Two qubits with antisymmetric exchange, and one mode with transverse coupling

With Pauli matrices X, Y, Z and an untruncated oscillator a, in units of a's quantum,
H = Z₁ + Z₂ − 0.25(X₁Z₂ − Z₁X₂) + a†a + (X₁ − X₂)(a + a†).
Bound the ground energy E from below, by sums of squares and by constraints on the ground state's moments.

Bounds are rounded outwards (lower ones down, upper ones up). Gaps and percentages come from the printed numbers, unless stated otherwise.

H is real. A Ritz state with up to 20 quanta gives E ≤ −4.4081426, which is S ≈ 2.35 below the uncoupled level at −2.062. Dropping the square A†A with A = X₁ − X₂ + a leaves −2 + Z₁ + Z₂ + 2X₁X₂ − 0.25(X₁Z₂ − Z₁X₂), so E ≥ −4.8723, a gap of 0.20 S.

Any other squares A†A may be dropped too, if what remains acts on the qubits alone. Letting A combine a, a† and qubit operators of the same symmetry gives −4.4412, closing 93% of that gap. Further terms in A, the best pair first, with the runners-up in brackets:
X₁X₂a and X₁X₂a†: −4.4129, 99% closed (in their place, the pair with Z₁a would reach about −4.4283 and that with Z₂a −4.4283).
X₁a and X₁a†: −4.4096, 99.7% closed (in their place, the pair with X₂a would reach about −4.4096 and that with iY₁a −4.4100).

Pruned and rounded, such a certificate is H = R + Σ Qᵢⱼvᵢ†vⱼ, with Q positive semidefinite and given by its lower triangle:
v = (1, X₁, iY₁, X₂, iY₂, X₁X₂, a, a†, X₁X₂a, X₁X₂a†),
Q = [0.272; 0.272, 1.104; −0.104, −0.293, 0.127; −0.272, −0.905, 0.207, 1.104; 0.104, 0.207, −0.089, −0.293, 0.127; 0.287, 0.271, −0.124, −0.271, 0.124, 0.313; −0.002, 0.505, −0.125, −0.505, 0.125, −0.003, 0.368; 0.126, 0.28, −0.125, −0.28, 0.125, 0.15, 0.135, 0.146; −0.266, −0.494, 0.116, 0.494, −0.116, −0.263, −0.135, −0.135, 0.359; 0.119, 0.279, −0.116, −0.279, 0.116, 0.139, 0.135, 0.135, −0.135, 0.127].
Expanding reproduces H's terms with oscillators, for example:
X₁a: 0.505 + 0.28 + 0.494 − 0.279 = 1
X₂a: −0.494 + 0.279 − 0.505 − 0.28 = −1
a†a: 0.368 + 0.146 + 0.359 + 0.127 = 1
a: −0.002 + 0.126 − 0.263 + 0.139 = 0
iY₁a: 0.125 − 0.125 = 0
iY₂a: −0.125 + 0.125 = 0
X₁X₂a: −0.266 + 0.119 − 0.003 + 0.15 = 0
X₁Z₂a: 0.116 − 0.116 = 0
Z₁X₂a: −0.116 + 0.116 = 0
a²: 0.135 − 0.135 = 0
What remains is R = −3.32 − 0.002(X₁ − X₂) + 0.414(Z₁ + Z₂) + 0.966X₁X₂ − 0.002(X₁Z₂ − Z₁X₂) + 0.178Y₁Y₂, whose lowest eigenvalue gives E ≥ −4.466. This short version closes 88% of the first gap.

Allowing every A that is linear in the oscillator is the same as minimizing ⟨H⟩ over moments of degree 2 with all ⟨A†A⟩ ≥ 0, and gives −4.40835. An eigenstate also has ⟨[H, O]⟩ = 0, which that optimum violates. Of the most violated cases, these four gain most, with shares from unrounded bounds:
[H, Y₁Y₂a] = −i(Y₁Z₂ − Z₁Y₂) − 2i(X₁Y₂a + Y₁X₂a) − Y₁Y₂a − 2i(Y₁Z₂a² + Y₁Z₂a†a − Z₁Y₂a² − Z₁Y₂a†a) has the mean 0.0061. Imposed alone, it closes 1.2% of what is left.
[H, Z₁Z₂a] = −i(Y₁Z₂ − Z₁Y₂) + 0.5i(Y₁a − Y₂a) − Z₁Z₂a − 2i(Y₁Z₂a² + Y₁Z₂a†a − Z₁Y₂a² − Z₁Y₂a†a) has the mean 0.0060. Imposed alone, it closes 1.1% of what is left.
[H, X₁X₂a²] = 2(X₁a − X₂a) + 0.5i(Y₁a² − Y₂a²) − 2X₁X₂a² + 2i(X₁Y₂a² + Y₁X₂a²) has the mean 0.0060. Imposed alone, it closes under 1% of what is left.
[H, Z₂a] = iY₂ − X₁Z₂ − Z₂a − 0.5iZ₁Y₂a + 2i(Y₂a² + Y₂a†a) has the mean −0.0018. Imposed alone, it closes under 1% of what is left.
A ground state has ⟨O†[H, O]⟩ ≥ 0 as well, since O cannot lower its energy. One case limits the fourth moment:
O = a²: ⟨2(X₁a†²a − X₂a†²a) + 2a†²a²⟩ ≤ 0.

In the table O runs over the products whose commutator fits the degree, and ⟨Oᵢ†[H, Oⱼ]⟩ is a positive matrix. A row keeps the bound from a subset of its constraints if that came out higher.
constraints | moments | lower bound | gap/S | time
degree 2: squares | 51 | −4.40835 | 8.8e-5 | 20 ms
and [H, O] | 51 | −4.4081469 | 1.8e-6 | 20 ms
and O†[H, O] | 51 | −4.4081469* | 1.8e-6 | 50 ms
degree 4: squares alone | 125 | −4.40835 | 8.8e-5 | 60 ms
and O†[H, O] for O = a² | 125 | −4.408219 | 3.3e-5 | 50 ms
and [H, O] | 125 | −4.4081456 | 1.3e-6 | 60 ms
and O†[H, O] | 125 | −4.4081456* | 1.3e-6 | 0.2 s
*Proved, but the solver was too inaccurate to tell whether these constraints give more.
Squares of degree 4 alone gain nothing, as their quartic terms cannot cancel. The solver's residuals are bounded with the ground state's ‖aᵏψ‖ ≤ 2ᵏ, which follows from taking those powers for O. Maximizing ⟨H⟩ under the last row's constraints gives E ≤ −4.15 with no trial state.

With ⟨H⟩ held below the Ritz bound, the sixth row encloses these moments of the equal mixture of ground states:
moment | first row's optimum (uncertified) | proved
⟨Z₁⟩ | −0.323 | [−0.3227, −0.3226]
⟨Z₂⟩ | −0.323 | [−0.3227, −0.3226]
⟨X₁Z₂⟩ | 0.308 | [0.3089, 0.3090]
⟨Z₁X₂⟩ | −0.308 | [−0.3090, −0.3089]
⟨X₁a⟩ | −1.792 | [−1.7920, −1.7919]
⟨X₂a⟩ | 1.792 | [1.7919, 1.7920]
⟨a²⟩ | 3.583 | [3.5838, 3.5840]
⟨a†a⟩ | 3.558 | [3.5592, 3.5596]